The one-dimensional soft-Coulomb model of [Be–He]²⁺

Four electrons on a continuous line repel by w(r) = 1/√(r² + 1), in atomic units. Fixed nuclei of charges 4 and 2 at x = −2.5 and 2.5 attract each with v(x) = −4/√((x + 2.5)² + 1) − 2/√((x − 2.5)² + 1). E is the lowest singlet, and E′ the lowest triplet. Nuclear repulsion is not included.

Bounds, including those on v, orbital energies and Onsager's cost, are rounded outwards (lower ones down, upper ones up). Gaps and the percentage recovered come from the printed numbers.

Cutting the line at ±12 with Neumann conditions can only lower E, and v ≥ −0.557 outside. With one, two, three or four electrons out there, their repulsion dropped and the rest bounded as below, the energy is at least −8.301 − 0.557 = −8.858, −6.420 − 2 × 0.557 = −7.534, −3.610 − 3 × 0.557 = −5.281 or −4 × 0.557 = −2.228. So a lower bound for |x| < 12 holds on the whole line, up to −8.858.

At the nuclei, v(−2.5) = −4 − 2/√26 = −4.392 and v(2.5) = −4/√26 − 2 = −2.784. Inside the cuts, orbitals 1 to 6 have energies of at least −3.610, −2.454, −2.300, −1.835, −1.490, −1.187. Dropping w gives E ≥ −2 × 3.610 − 2 × 2.454 = −12.128.

Onsager: w is positive definite, so the four electrons with countercharges 2.1 and 1.1 at −2.5 and 2.5 have energy ≥ 0, self-terms included. In place of their repulsion, v becomes −1.9/√((x + 2.5)² + 1) − 0.9/√((x − 2.5)² + 1), at a cost of ½(4 + 2.1² + 1.1²)w(0) + 2.31w(5) ≤ 5.264. The new levels inside the cuts give E ≥ −2 × 1.584 − 2 × 1.028 − 5.264 = −10.488, recovering 62% of w's effect (about 2.64).

A preliminary trial state gives E ≤ −9.48. Bazley's inequality w ≥ P[P(w + c)⁻¹P]⁻¹P − c holds for any projection P and shift c > 0. If P keeps the orbital products with energy under the cutoff −9.48 + 6c, all others stay at or above −9.48, and a finite matrix gives the bound. Projected singly, the pairs in the orbitals (1,1,2,2), even or odd under exchange, would trade means for harmonic means:
pair | number | ⟨w⟩ | 1/⟨1/(w + 0.1)⟩ − 0.1
(1,1) even | 1 | 0.813 | 0.775
(1,2) odd | 3 | 0.595 − 0.075 ≈ 0.520 | 0.460
(1,2) even | 1 | 0.595 + 0.075 ≈ 0.670 | 0.564
(2,2) even | 1 | 0.553 | 0.443
First order is about −12.128 + 0.813 + 3 × 0.520 + 0.670 + 0.553 ≈ −8.532. The cutoff −8.88 keeps 100 singlets and gives −9.503. The best trial state's main configurations in the first eight orbitals have these uncertified weights.
orbitals | energy | in that matrix's lowest state | in the best trial state
(1,1,2,3) | −2 × 3.610 − 2.454 − 2.300 = −11.974 | 0.5075 | 0.5047
(1,1,3,3) | −2 × 3.610 − 2 × 2.300 = −11.820 | 0.3443 | 0.3455
(1,1,2,2) | −2 × 3.610 − 2 × 2.454 = −12.128 | 0.0875 | 0.0868
(1,1,2,4) | −2 × 3.610 − 2.454 − 1.835 = −11.509 | 0.0174 | 0.0169
(1,1,3,6) | −2 × 3.610 − 2.300 − 1.187 = −10.707 | 0.0098 | 0.0104
(1,1,3,4) | −2 × 3.610 − 2.300 − 1.835 = −11.355 | 0.0051 | 0.0047
(1,1,2,5) | −2 × 3.610 − 2.454 − 1.490 = −11.164 | 0.0049 | 0.0047
all others | – | 0.0235 | 0.0263

Rayleigh–Ritz with walls at ±12 gives upper bounds, and gaps are relative to w's effect, 2.64.
c | cutoff | Neumann states | lower | upper | gap | time
0.1 | −8.88 | 100 | −9.503 | −9.485 | 0.68% | 0.14 s
0.3 | −7.68 | 308 | −9.4934 | −9.4876 | 0.22% | 0.27 s
0.5 | −6.48 | 788 | −9.4906 | −9.4881 | 0.095% | 0.82 s
So −9.4906 ≤ E ≤ −9.4881. The trial state has ⟨Σw⟩ ≈ 2.38 and largest natural occupations 1.995, 1.955, 0.040, 0.007, with 2.19 and 1.81 electrons nearest to x = −2.5 and 2.5.

The same method encloses the other state.
state | bound without w (inside the cuts) | main orbitals and weight | lower | upper | minus E
lowest triplet | −11.974 | (1,1,2,3), 87% | −9.3534 | −9.3506 | [0.1347, 0.1400]

Moving the two nuclei gives:
distance | nuclear repulsion | that plus E | E′ − E
4 | 8w(4) = 1.9403 | [−7.9614, −7.9590] | [0.2132, 0.2220]
4.5 | 8w(4.5) = 1.7354 | [−7.9437, −7.9382] | [0.1663, 0.1783]
5 | 8w(5) = 1.56893 | [−7.9217, −7.9191] | [0.1347, 0.1400]
5.5 | 8w(5.5) = 1.4311 | [−7.9080, −7.9021] | [0.1035, 0.1165]
6.5 | 8w(6.5) = 1.2165 | [−7.8854, −7.8791] | [0.0656, 0.0793]
The total rises at each step outwards.